Spin-1 Ising chain, with J₁, J₂, K₁ and D

An infinite chain has spins S = 0 or ±1. The energy is the sum over i of w = J₁Sᵢ₋₁Sᵢ + J₂Sᵢ₋₂Sᵢ + K₁Sᵢ₋₁²Sᵢ² + DSᵢ². Bound the least energy per site, E₀, over all sequences, for (J₁, J₂, K₁, D) = (4, 8, 7, 1), (2, 1, 2, −1) and (−4, 2, 1, −1).

A sequence is a walk v → v′ on 9 states, the last two symbols, and w(x) is the cost of appending x. For any function u, u(v′) − u(v) telescopes, so E₀ ≥ min [w + u(v′) − u(v)] over all steps. Any cycle's mean cost is an upper bound, and the best u reaches the minimum mean cycle.

For (4, 8, 7, 1), no step is cheaper than appending − to +0, so E₀ ≥ −8 + 1 = −7. Howard's policy iteration chooses one step p from each state, at first the cheapest. It keeps the best cycle, reroutes the states that miss it, and solves u(v) = w − (cycle mean) + u(v′) along p. The next round takes the steps of least w + u(v′). The table gives each round's p, after rerouting, and its u.

v | w(+) | w(0) | w(−) | p₁ | u₁
++ | 20 | 0 | −4 | − | 3
+0 | 9 | 0 | −7 | − | 0
+− | 12 | 0 | 4 | 0 | 7/2
0+ | 12 | 0 | 4 | 0 | 7/2
00 | 1 | 0 | 1 | + | 8
0− | 4 | 0 | 12 | 0 | 7/2
−+ | 4 | 0 | 12 | 0 | 7/2
−0 | −7 | 0 | 9 | + | 0
−− | −4 | 0 | 20 | + | 3

Round 1: repeating (−0+0) gives E₀ ≤ −7/2. Take u = u₁. Then no excess Δ = w + u(v′) − u(v) + 7/2 is negative:

v | u | Δ(+) | Δ(0) | Δ(−)
++ | 3 | 47/2 | 1/2 | 0
+0 | 0 | 16 | 23/2 | 0
+− | 7/2 | 31/2 | 0 | 7
0+ | 7/2 | 15 | 0 | 15/2
00 | 8 | 0 | 7/2 | 0
0− | 7/2 | 15/2 | 0 | 15
−+ | 7/2 | 7 | 0 | 31/2
−0 | 0 | 0 | 23/2 | 16
−− | 3 | 0 | 1/2 | 47/2

Δ vanishes along −0 → 0+ → +0 → 0− → −0, which repeats (+0−0), so E₀ = (D − J₂)/2 = −7/2. No other cycle ties. A cheapest fault, …(+0−0) +−0 (+0−0)…, pays 15/2 on 0+ → +−. Now vary J₂ alone. As E₀ is concave, certificates at the crossings and limits (not shown) prove the whole table.

a ground state | E₀ | range
(+−) | 4 + J₂ | J₂ ≤ −7
(+0) | (1 + J₂)/2 | −7 ≤ J₂ ≤ −1
(0) | 0 | −1 ≤ J₂ ≤ 1
(+0−0) | (1 − J₂)/2 | 1 ≤ J₂ ≤ 15
(++−−) | 8 − J₂ | J₂ ≥ 15

For (2, 1, 2, −1), no step is cheaper than appending − to ++, so E₀ ≥ −2 − 1 + 2 − 1 = −2.

v | w(+) | w(0) | w(−) | p₁ | u₁ | p₂ | u₂ | p₃ | u₃
++ | 4 | 0 | −2 | − | 1 | − | 1 | − | 0
+0 | 0 | 0 | −2 | − | 0 | − | 0 | − | 0
+− | 0 | 0 | 2 | + | 2 | + | 2 | 0 | 1
0+ | 3 | 0 | −1 | − | 2 | 0 | 1 | 0 | 1
00 | −1 | 0 | −1 | + | 2 | − | 1 | − | 1
0− | −1 | 0 | 3 | + | 1 | + | 1 | + | 1
−+ | 2 | 0 | 0 | 0 | 1 | 0 | 1 | 0 | 1
−0 | −2 | 0 | 0 | + | 1 | + | 0 | + | 0
−− | −2 | 0 | 4 | + | 0 | + | 0 | + | 0

Gaps are relative to the full range of the energy per site, from the minimum to the maximum mean cycle, 5.
Round 1: repeating (−+0) gives E₀ ≤ −1. A worst step, 0+ → +0, gives E₀ ≥ −2, a gap of 20%.
Round 2: repeating (−+0) gives E₀ ≤ −1. The worst step, +− → −0, gives E₀ ≥ −2, a gap of 20%.
Round 3: repeating (−+0) gives E₀ ≤ −1. Take u = u₃. Then no excess Δ = w + u(v′) − u(v) + 1 is negative:

v | u | Δ(+) | Δ(0) | Δ(−)
++ | 0 | 5 | 1 | 0
+0 | 0 | 2 | 2 | 0
+− | 1 | 1 | 0 | 2
0+ | 1 | 3 | 0 | 0
00 | 1 | 0 | 1 | 0
0− | 1 | 0 | 0 | 3
−+ | 1 | 2 | 0 | 1
−0 | 0 | 0 | 2 | 2
−− | 0 | 0 | 1 | 5

Δ vanishes along 0− → −+ → +0 → 0−, which repeats (+0−), so E₀ = (K₁ + 2D − J₁ − J₂)/3 = −1. Other cycles, such as (+−0) and (+0−0), have no excess either. In all, 8 steps on 6 states lie on such cycles. The largest eigenvalue of their adjacency matrix is the root 1.3247 of x³ − x − 1, whose logarithm, 0.281, is the residual entropy per site. Now vary J₂ alone.

a ground state | E₀ | range
(+−) | J₂ − 1 | J₂ ≤ 1/4
(+0−) | (−2 − J₂)/3 | 1/4 ≤ J₂ ≤ 1
(+0−0) | (−1 − J₂)/2 | 1 ≤ J₂ ≤ 3
(++−−) | 1 − J₂ | J₂ ≥ 3

For (−4, 2, 1, −1), no step is cheaper than appending − to +−, so E₀ ≥ −4 − 2 + 1 − 1 = −6.

v | w(+) | w(0) | w(−) | p₁ | u₁ | p₂ | u₂ | p₃ | u₃
++ | −2 | 0 | 2 | + | 0 | + | 0 | 0 | 0
+0 | 1 | 0 | −3 | − | −2 | − | −4 | − | −7/3
+− | 6 | 0 | −6 | 0 | −1 | − | −5 | − | −11/3
0+ | −4 | 0 | 4 | + | −2 | + | −2 | + | −5/3
00 | −1 | 0 | −1 | + | −1 | + | −1 | − | −1/3
0− | 4 | 0 | −4 | 0 | −1 | − | −3 | − | −5/3
−+ | −6 | 0 | 6 | + | −4 | + | −4 | + | −11/3
−0 | −3 | 0 | 1 | + | −3 | + | −3 | + | −7/3
−− | 2 | 0 | −2 | 0 | −1 | 0 | −1 | 0 | 0

Gaps are relative to the full range, 25/3.
Round 1: repeating (+) gives E₀ ≤ −2. The worst step, +− → −−, gives E₀ ≥ −6 − 1 + 1 = −6, a gap of 48%.
Round 2: repeating (+) gives E₀ ≤ −2. The worst step, ++ → +0, gives E₀ ≥ −4, a gap of 24%.
Round 3: repeating (0−−0++) gives E₀ ≤ −7/3. Take u = u₃. Then no excess Δ = w + u(v′) − u(v) + 7/3 is negative:

v | u | Δ(+) | Δ(0) | Δ(−)
++ | 0 | 1/3 | 0 | 2/3
+0 | −7/3 | 4 | 13/3 | 0
+− | −11/3 | 25/3 | 11/3 | 0
0+ | −5/3 | 0 | 5/3 | 13/3
00 | −1/3 | 0 | 7/3 | 0
0− | −5/3 | 13/3 | 5/3 | 0
−+ | −11/3 | 0 | 11/3 | 25/3
−0 | −7/3 | 0 | 13/3 | 4
−− | 0 | 2/3 | 0 | 1/3

Δ vanishes along −0 → 0+ → ++ → +0 → 0− → −− → −0, which repeats (++0−−0), so E₀ = (J₁ − J₂ + K₁ + 2D)/3 = −7/3. No other cycle ties. A cheapest fault, …(++0−−0) +++0−−0 (++0−−0)…, pays 1/3 on ++ → ++. Now vary J₂ alone.

a ground state | E₀ | range
(+) | J₂ − 4 | J₂ ≤ 7/4
(++0−−0) | (−5 − J₂)/3 | 7/4 ≤ J₂ ≤ 5/2
(++−−) | −J₂ | J₂ ≥ 5/2